Choosing moments to bound the energy of a seven-site cluster with 10 bonds in the attractive Hubbard model

The seven sites have one orbital each, and the 10 bonds are 1–2–3–4, 6–7, 1–3, 1–4, 1–6, 1–7, 2–4 and 3–5. The Hamiltonian is H = −t Σ hᵢⱼ + U Σ nᵢ↑nᵢ↓, where hᵢⱼ = Σσ (c†ᵢσ cⱼσ + h.c.) hops along a bond. Here t = 1 and U = −4, so energies are in units of t.

E₀ is the lowest energy of this finite lattice model with seven electrons. Which of 12 families of constraints raise a lower bound on it most cheaply?

Bounds are rounded outwards (lower ones down, upper ones up), and in the table of candidates, shares between 1.5% and 2% are rounded down. Unless stated otherwise, gaps and percentages come from the printed numbers.

The one-electron levels are −3.323, −1.414, −0.358, 1 (twice), 1.414 and 1.681, so seven free electrons leave an open shell, with one in the two orbitals at 1, at a total of −9.19. With the interaction, the best determinant found gives E₀ ≤ −17.1308, and a Lanczos vector of spin 1/2 over 1225 determinants gives E₀ ≤ −17.8569. Their difference, 0.7261, serves as the correlation energy.

A ground state chosen with total Sᶻ = ½ makes the matrix ⟨A†B⟩ positive semidefinite for A, B in any list of operators, and has ⟨A†(Σnᵢ − 7)⟩ = ⟨A†(Sᶻ − ½)⟩ = 0, so the least ⟨H⟩ under these conditions is a lower bound. The first list has 1, cᵢσ, nᵢ, nᵢ↑nᵢ↓, cᵢ↑cᵢ↓, the spins Sᵢ and their adjoints. Averaging over the four permutations of the sites that preserve H leaves 165 unknown moments, and the bound is −21.1911, which up to rounding is the free value plus U for three pairs. No state has the optimal moments found. They make site 3 empty, single and double with probabilities p₀ = 0.587, p₁ = 0.000 and p₂ = 0.413, for which Cauchy–Schwarz limits √(⟨h₁₃⟩² + ⟨h₂₃⟩² + ⟨h₃₄⟩² + ⟨h₃₅⟩²) to √(8p₁)(√p₀ + √p₂) = 0.00, yet they have √(0.564² + 0.754² + 0.754² + 1.538²) = 1.95.

At site 2 the equations of motion are
  [c₂↑, H] = −c₁↑ − c₃↑ − c₄↑ − 4n₂↓c₂↑,
  [n₂↓c₂↑, H] = −4n₂↓c₂↑ − (n₂↓c₁↑ − S⁻₂c₁↓ + c†₁↓c₂↑c₂↓) − (n₂↓c₃↑ − S⁻₂c₃↓ + c†₃↓c₂↑c₂↓) − (n₂↓c₄↑ − S⁻₂c₄↓ + c†₄↓c₂↑c₂↓).
They suggest some of these 12 candidates, each taken together with adjoints, spin-rotated images and i ↔ j:
- Hubbard operators: nᵢ↓cᵢ↑ on the 7 sites
- bond hops: c†ᵢσ cⱼσ′ on the 10 bonds
- bond pairs: cᵢσ cⱼσ′ on the 10 bonds
- spin-dressed electrons: Sᶻᵢcⱼ↑ + S⁻ᵢcⱼ↓ on the 10 bonds
- charge-dressed electrons: nᵢcⱼ↑ on the 10 bonds
- pair-dressed holes: c†ⱼ↓cᵢ↑cᵢ↓ on the 10 bonds
- spin-3/2 operators: S⁺ᵢcⱼ↓ on the 10 bonds
- spin-dressed Hubbard operators: Sᶻᵢ(nⱼ↓ − ½)cⱼ↑ + S⁻ᵢ(nⱼ↑ − ½)cⱼ↓ on the 10 bonds
- distant pair dressings: c†ₖ↓cᵢ↑cᵢ↓ on the 9 pairs i, k two bonds apart
- distant pairs: cᵢσ cₖσ′ on the 9 pairs i, k two bonds apart
- two-site density matrices: ρ ⪰ 0 on the 10 bonds
- three-site density matrices: ρ ⪰ 0 on the 14 connected triples

Each round tries every candidate left. The table gives the share of the remaining gap that it closes, and in brackets the moments that it adds. Of those that close at least 2% and a third of the round's largest share, the best per added moment is kept. A row ends when its family is kept. We stop after six rounds. Figures for sets whose bounds aren't printed use unrounded values.

candidate | round 1 | round 2 | round 3 | round 4 | round 5 | round 6
Hubbard operators | 75% (68) | 66% (30)
bond hops | 80% (356) | 67% (332) | 31% (332) | 32% (272) | 8% (249) | 6% (189)
bond pairs | 0% (182) | 11% (158) | 5% (158) | 1% (132) | 0.2% (101) | 0% (65)
spin-dressed electrons | 50% (284) | 15% (246) | 20% (319) | 22% (436) | 36% (561)
charge-dressed electrons | 0% (257) | 9% (219) | 28% (277)
pair-dressed holes | 0% (229) | 18% (205) | 16% (293) | 51% (377)
spin-3/2 operators | 2% (404) | 9% (371) | 14% (444) | 16% (561) | 21% (686) | 37% (597)
spin-dressed Hubbard operators | 10% (319) | 14% (281) | 10% (319) | 5% (556) | 6% (719) | 18% (735)
distant pair dressings | 0% (158) | 0.3% (158) | 0.2% (206) | 1.8% (358) | 7% (422) | 6% (530)
distant pairs | 0% (121) | 0% (121) | <0.1% (105) | 0% (105) | 0% (77) | 0% (77)
two-site density matrices | 49% (38)
three-site density matrices | 76% (1175) | 54% (1137) | 47% (1113) | 44% (946) | 39% (795) | 38% (584)

round | added | moments | largest block | seconds for the kept set | E₀ ≥ | gap/correlation energy
1 | two-site density matrices | 203 | 14 | 0.2 | −19.5723 | 236%
2 | Hubbard operators | 233 | 14 | 0.2 | −18.4459 | 81%
3 | charge-dressed electrons | 510 | 22 | 0.3 | −18.2819 | 59%
4 | pair-dressed holes | 887 | 34 | 0.9 | −18.0632 | 28%
5 | spin-dressed electrons | 1448 | 46 | 1.9 | −17.9894 | 18%
6 | three-site density matrices | 2032 | 46 | 6.0 | −17.9396 | 11%

The pair-dressed holes work together with the two-site density matrices: they raise the bound by under 0.001 in round 1, but by 0.309 in round 2. Once the Hubbard operators are in, the gain from bond hops falls from 1.153 to 0.185. Leaving one family out of the final set multiplies its gap by 1.00 (two-site density matrices), 4.0 (Hubbard operators), 2.0 (charge-dressed electrons), 2.4 (pair-dressed holes), 1.51 (spin-dressed electrons) and 1.60 (three-site density matrices).

Here are some uncertified moments of the optima found, beside the symmetry-averaged trial state's. Some spin correlations are left out.

moment | round 1 | round 2 | round 6 | trial state
⟨n₁⟩ | 0.748 | 0.803 | 0.717 | 0.711
⟨n₂⟩ | 0.874 | 0.858 | 0.878 | 0.629
⟨n₃⟩ | 0.735 | 0.756 | 0.649 | 0.611
⟨n₅⟩ | 1.417 | 1.669 | 1.715 | 1.792
⟨n₆⟩ | 1.176 | 1.028 | 1.081 | 1.314
⟨n₁↑n₁↓⟩ | 0.277 | 0.239 | 0.189 | 0.178
⟨n₂↑n₂↓⟩ | 0.326 | 0.312 | 0.294 | 0.180
⟨n₃↑n₃↓⟩ | 0.282 | 0.244 | 0.178 | 0.163
⟨n₅↑n₅↓⟩ | 0.635 | 0.763 | 0.791 | 0.844
⟨n₆↑n₆↓⟩ | 0.433 | 0.370 | 0.387 | 0.452
⟨h₁₂⟩ | 0.793 | 0.678 | 0.685 | 0.738
⟨h₁₃⟩ | 0.738 | 0.587 | 0.657 | 0.626
⟨h₁₆⟩ | 0.978 | 0.867 | 0.825 | 0.819
⟨h₂₃⟩ | 0.822 | 0.772 | 0.754 | 0.852
⟨h₂₄⟩ | 0.736 | 0.791 | 0.757 | 1.083
⟨S₁·S₂⟩ | – | – | −0.028 | −0.039
⟨S₁·S₃⟩ | – | – | −0.029 | −0.031
⟨S₁·S₆⟩ | – | – | −0.041 | −0.033
⟨S₂·S₃⟩ | – | – | −0.037 | −0.054

The mean occupations per one-electron orbital, each rounded on its own, are:

level | round 1 | round 2 | round 6 | trial state
−3.323 | 1.993 | 1.940 | 1.907 | 1.909
−1.414 | 1.979 | 1.838 | 1.814 | 1.870
−0.358 | 1.725 | 1.779 | 1.786 | 1.814
1.000 | 0.638 | 0.503 | 0.557 | 0.544
1.414 | 0.005 | 0.233 | 0.247 | 0.171
1.681 | 0.022 | 0.204 | 0.132 | 0.149

With the multipliers checked in interval arithmetic, the families kept give −17.9396 ≤ E₀ ≤ −17.8569. For other values of U, here is the bracket with the first list and Hubbard operators, and the share of it that one more family closes.

U | −8 | −2 | 1 | 2 | 4 | 8 | 16
E₀ ≤ | −28.567 | −13.213 | −7.563 | −6.180 | −4.156 | −2.334 | −1.224
E₀ ≥ | −29.741 | −13.526 | −7.689 | −6.664 | −5.281 | −3.649 | −2.169
bond hops | 25% | 47% | 60% | 57% | 49% | 48% | 49%
bond pairs | 0% | 0% | 1% | 13% | 18% | 22% | 24%
spin-dressed electrons | 19% | 39% | 86% | 83% | 78% | 83% | 89%
charge-dressed electrons | 28% | 54% | 41% | 36% | 24% | 19% | 15%
pair-dressed holes | 32% | 37% | 38% | 28% | 14% | 9% | 6%
spin-3/2 operators | 5% | 7% | 8% | 6% | 2% | 1% | 1%
spin-dressed Hubbard operators | 8% | 10% | 31% | 30% | 23% | 34% | 71%
distant pair dressings | 3% | 1% | 1% | 1% | 0.5% | 0.2% | <0.1%
distant pairs | 0% | 0% | 0% | 0% | 0% | 0% | 0%
two-site density matrices | 31% | 28% | 23% | 25% | 22% | 24% | 31%
three-site density matrices | 64% | 65% | 74% | 73% | 64% | 64% | 68%